The mixture A₅B₂C in a two-dimensional trap, with Gaussian forces

Five bosons A of mass 3, two bosons B of mass 1 and one particle C of mass 2 move in ℝ², each with p²/2m + ½mx² (ħ = ω = 1). A pair at distance r has V = 0.4 exp(−r²/2.25) for AA, V = −0.2 exp(−r²/2.25) for AB, V = −0.8 exp(−r²/2.25) for AC, V = −0.2 exp(−r²/2.25) for BB and V = −0.2 exp(−r²/2.25) for BC. E is the ground-state energy.

Bounds, including those on the pairs' levels, are rounded outwards (lower ones down, upper ones up). The gap and percentages come from the printed numbers.

The total mass is 15 + 2 + 2 = 19. Post's identity makes H − 1 a sum of pair terms ½wp² + ½kr² + V, with k = mm′/19 and w = (m + m′)²/(19mm′). Bazley's projection certifies their levels.
pair | number | k | w | √(wk) | first order | level ≥
AA | 10 | 9/19 | 4/19 | 0.3158 | 0.3158 + 0.3086 | 0.6149
AB | 10 | 3/19 | 16/57 | 0.2105 | 0.2105 − 0.1256 | 0.0798
AC | 5 | 6/19 | 25/114 | 0.2632 | 0.2632 − 0.5838 | −0.3573
BB | 1 | 1/19 | 4/19 | 0.1053 | 0.1053 − 0.1059 | −0.0122
BC | 2 | 2/19 | 9/38 | 0.1579 | 0.1579 − 0.1200 | 0.0308
So E ≥ 1 + 10 × 0.6149 + 10 × 0.0798 − 5 × 0.3573 − 0.0122 + 2 × 0.0308 = 6.2099.

The internal kinetic energy of A₅ and B₂ can be reshared, since any normalized mix of pᵢ − P/N, pⱼ − P′/N′ and two species' relative momentum is conjugate to r, with P and P′ their total momenta. A share s from N bosons of total mass M gives like pairs w = 4s/M, and n unlike pairs √w = Σ√(s(N − 1)²/Mn) + √((M + M′)²/19MM′n). A gives 0.53 (was 15/19) to AA, 0.18 (was 2/19) to AB and 0.29 (was 2/19) to AC; B gives 0.75 (was 15/19) to AB, 0.14 (was 2/19) to BB and 0.11 (was 2/19) to BC (0.58 s to optimize).
pair | w, rounded down | √(wk) | first order | level ≥
AA | 0.53 × 4/15 ≥ 0.14133 | 0.2587 | 0.2587 + 0.3219 | 0.5713
AB | [√(0.18 × 8/75) + √(0.75 × 1/20) + √(289/5700)]² ≥ 0.31067 | 0.2215 | 0.2215 − 0.1232 | 0.0932
AC | [√(0.29 × 16/75) + √(289/2850)]² ≥ 0.32168 | 0.3187 | 0.3187 − 0.5523 | −0.2713
BB | 0.14 × 2 ≥ 0.28000 | 0.1214 | 0.1214 − 0.0988 | 0.0119
BC | [√(0.11 × 1/4) + √(2/19)]² ≥ 0.24036 | 0.1591 | 0.1591 − 0.1196 | 0.0323
Now E ≥ 1 + 10 × 0.5713 + 10 × 0.0932 − 5 × 0.2713 + 0.0119 + 2 × 0.0323 = 6.3650.

From above take exp(−½Σar²), with a = 0.38 for AA, 0.19 for AB, 0.48 for AC, 0.078 for BB and 0.14 for BC. A pair has ⟨r²⟩ = R and ⟨exp(−r²/2.25)⟩ = (1 + R/2.25)^(−1), where R is its resistance in a network of conductances a. Modes within A have stiffness 5 × 0.38 + 2 × 0.19 + 1 × 0.48 = 2.76 and within B have stiffness 5 × 0.19 + 2 × 0.078 + 1 × 0.14 = 1.246. Energies are rounded up.
pair | R | (1/2)a(1/m + 1/m′) | (1/2)kR | ⟨V⟩ | all such pairs
AA | 2/2.76 ≈ 0.724638 | 0.126667 | 0.171625 | 0.302558 | 6.008500
AB | (4/5)/2.76 + (1/2)/1.246 + 1/2.15075 ≈ 1.15609 | 0.126667 | 0.091271 | −0.132116 | 0.858220
AC | (4/5)/2.76 + 1/2.644037 ≈ 0.668065 | 0.200000 | 0.105484 | −0.616847 | −1.556815
BB | 2/1.246 ≈ 1.60514 | 0.078000 | 0.042241 | −0.116727 | 0.003514
BC | (1/2)/1.246 + 1/1.34047 ≈ 1.14729 | 0.105000 | 0.060384 | −0.132458 | 0.065852
With the centre of mass, E ≤ 6.3793.

So 6.3650 ≤ E ≤ 6.3793. The gap 0.0143 is 0.18% of the trial state's Σ|⟨V⟩| = 7.81, and resharing closed 92% of Post's. Gaussians of the unrounded widths overshoot the reshared levels by totals of 0.0040 for AA, 0.0032 for AB, 0.0035 for AC, 0.0008 for BB and 0.0007 for BC, leaving 0.0021 for the trial state's extra kinetic energy and rounding. Attraction wins, as E is below the free 8.

Changing only AB gives:
V for AB | A's share to AB | Post | reshared | upper
0.2 exp(−r²/2.25) | 0.08 | 8.710 | 8.873 | 8.909
−0.1 exp(−r²/2.25) | 0.16 | 6.875 | 7.021 | 7.036
−0.4 exp(−r²/2.25) | 0.24 | 4.818 | 5.010 | 5.029